The total spin of the ground state of a Heisenberg magnet on a tree of six sites

Site i has spin sᵢ and spin vector Sᵢ (ħ = 1). How large can the total spin of a ground state be, and how much does a larger spin cost?
  (a) H = S₁·S₂ + S₂·S₃ + S₃·S₄ + S₃·S₅ + S₅·S₆, with all spins 1/2
  (b) H = S₁·S₂ + S₂·S₃ + S₃·S₄ + S₃·S₅ + S₅·S₆, with all spins 1
  (c) H = 4S₁·S₂ + 3S₂·S₃ + S₃·S₄ + 3S₃·S₅ + 4S₅·S₆, with all spins 1/2

Bounds are rounded outwards (lower ones down, upper ones up). Percentages come from the rounded numbers as printed.

(a) First take 5a + 2b − 2c, where a = (1,2)(3,4)(5,6), b = (1,2)(3,5)(4,6), c = (1,4)(2,3)(5,6) are products of singlets (↑↓ − ↓↑)/√2. Between two of them, Sᵢ·Sⱼ is −3/4 or 3/4 times the overlap if their bonds link i to j in an odd or even number of steps, and otherwise 0. So
  ⟨a|H|a⟩ = (3/4)(−1 − 1 − 1) = −9/4
  ⟨a|b⟩ = 1/2, ⟨a|H|b⟩ = (3/8)(−1 − 1 − 1 − 1) = −3/2
  ⟨a|c⟩ = −1/2, ⟨a|H|c⟩ = (−3/8)(−1 − 1 − 1 − 1) = 3/2
  ⟨b|H|b⟩ = (3/4)(−1 − 1) = −3/2
  ⟨b|c⟩ = −1/4, ⟨b|H|c⟩ = (−3/16)(−1 − 1 − 1 − 1 − 1) = 15/16
  ⟨c|H|c⟩ = (3/4)(−1 − 1) = −3/2
and ⟨H⟩ = [25·(−9/4) + 20·(−3/2) − 20·(3/2) + 4·(−3/2) − 8·(15/16) + 4·(−3/2)]/[25 + 20·(1/2) − 20·(−1/2) + 4 − 8·(−1/4) + 4] = −543/220 ≤ −2.4681.

If the spins of two groups of sites add up to p ≥ q, the scalar product of their spin vectors is at least −q(p + 1). Two groups of sites whose spins add up to p and q have, at total spin S, a scalar product of at least [S(S+1) − p(p+1) − q(q+1)]/2. When a block's field μ equals one of its allowed values of S, S(S+1)/2 − μS is least there. A multiplet of spin 1 or more has a member with Σᵢ Sᵢᶻ ≥ 1. On it, write H as the sum of the left sides in
  (1/2)[S₁·S₂ − (S₁ + S₂)ᶻ] ≥ (1/2)[(2 − 2·(3/4))/2 − 1] = −3/8
  (1/2)[S₃·S₄ − (S₃ + S₄)ᶻ] ≥ −3/8
  (1/2)[S₅·S₆ − (S₅ + S₆)ᶻ] ≥ −3/8
  (1/2)S₂·(S₁ + S₃) ≥ −(1/2)·(1/2)·2 = −1/2
  (1/2)S₃·(S₂ + S₄ + S₅) ≥ −(1/2)·(1/2)·(5/2) = −5/8
  (1/2)S₅·(S₃ + S₆) ≥ −1/2
  (1/2)Σᵢ Sᵢᶻ ≥ 1/2
The shared terms add up: 1/2 + 1/2 = 1 for S₁·S₂, S₃·S₄, S₅·S₆, S₂·S₃, S₃·S₅; −1/2 + 1/2 = 0 for S₁ᶻ, S₂ᶻ, S₃ᶻ, S₄ᶻ, S₅ᶻ, S₆ᶻ. So its energy is at least −9/4 = −2.25.

Every ground state therefore has spin 0, and reaching spin 1 costs at least −9/4 + 543/220 = 12/55 ≥ 0.2181. Numerically (uncertified) the two energies are −2.475 and −1.907, so that is 38% of the true cost.

(b) First take the state with
  S₃ + S₆ (spin 2) and S₄ + S₅ (spin 2) coupled to spin 0, with scalar product −6
  the singlet S₁·S₂ = −2
In a group of sites at its largest spin p, Sᵢ acts as sᵢ/p times the group's spin, and an inner bond gives sᵢsⱼ. A bond between separate factors of the state gives ⟨Sᵢᶻ⟩⟨Sⱼᶻ⟩. This gives ⟨H⟩ = −2 − 3/2 − 3/2 − 3/2 = −13/2 = −6.5.

A multiplet of spin 3 or more has a member with Σᵢ Sᵢᶻ ≥ 3. On it, write H as the sum of the left sides in
  S₁·S₂ − (S₁ + S₂)ᶻ ≥ (2 − 2·2)/2 − 1 = −2
  (1/2)[S₃·S₄ − 2(S₃ + S₄)ᶻ] ≥ (1/2)[(6 − 2·2)/2 − 4] = −3/2
  S₅·S₆ − (S₅ + S₆)ᶻ ≥ −2
  (1/2)S₃·(S₂ + S₅) ≥ −(1/2)·1·3 = −3/2
  (1/2)S₃·(S₂ + S₄ + S₅) ≥ −(1/2)·1·4 = −2
  Σᵢ Sᵢᶻ ≥ 3
Here −1 + 1 = 0 for S₁ᶻ, S₂ᶻ, S₅ᶻ, S₆ᶻ; 1/2 + 1/2 = 1 for S₃·S₄, S₂·S₃, S₃·S₅; −(1/2)·2 + 1 = 0 for S₃ᶻ, S₄ᶻ. So its energy is at least −6.

Every ground state therefore has spin at most 2, and reaching spin 3 costs at least −6 + 13/2 = 1/2 = 0.5. Numerically the two energies are −7.248 and −4.541, so that is 18% of the true cost.

(c) First take 2a + b − c, where a = (1,2)(3,4)(5,6), b = (1,2)(3,5)(4,6), c = (1,4)(2,3)(5,6). Between two of them, Sᵢ·Sⱼ is −3/4 or 3/4 times the overlap if their bonds link i to j in an odd or even number of steps, and otherwise 0. So
  ⟨a|H|a⟩ = (3/4)(−4 − 1 − 4) = −27/4
  ⟨a|b⟩ = 1/2, ⟨a|H|b⟩ = (3/8)(−4 − 1 − 3 − 4) = −9/2
  ⟨a|c⟩ = −1/2, ⟨a|H|c⟩ = (−3/8)(−4 − 3 − 1 − 4) = 9/2
  ⟨b|H|b⟩ = (3/4)(−4 − 3) = −21/4
  ⟨b|c⟩ = −1/4, ⟨b|H|c⟩ = (−3/16)(−4 − 3 − 1 − 3 − 4) = 45/16
  ⟨c|H|c⟩ = (3/4)(−3 − 4) = −21/4
and ⟨H⟩ = [4·(−27/4) + 4·(−9/2) − 4·(9/2) − 21/4 − 2·(45/16) − 21/4]/[4 + 4·(1/2) − 4·(−1/2) + 1 − 2·(−1/4) + 1] = −211/28 ≤ −7.5357.

A multiplet of spin 1 or more has a member with Σᵢ Sᵢᶻ ≥ 1. On it, write H as the sum of the left sides in
  S₁·S₂ − (S₁ + S₂)ᶻ ≥ (2 − 2·(3/4))/2 − 1 = −3/4
  S₃·S₄ − (S₃ + S₄)ᶻ ≥ −3/4
  S₅·S₆ − (S₅ + S₆)ᶻ ≥ −3/4
  3S₂·(S₁ + S₃) ≥ −3·(1/2)·2 = −3
  3S₅·(S₃ + S₆) ≥ −3
  Σᵢ Sᵢᶻ ≥ 1
Here 1 + 3 = 4 for S₁·S₂, S₅·S₆; −1 + 1 = 0 for S₁ᶻ, S₂ᶻ, S₃ᶻ, S₄ᶻ, S₅ᶻ, S₆ᶻ. So its energy is at least −29/4 = −7.25.

Every ground state therefore has spin 0, and reaching spin 1 costs at least −29/4 + 211/28 = 2/7 ≥ 0.2857. Numerically the two energies are −7.557 and −6.843, so that is 40% of the true cost.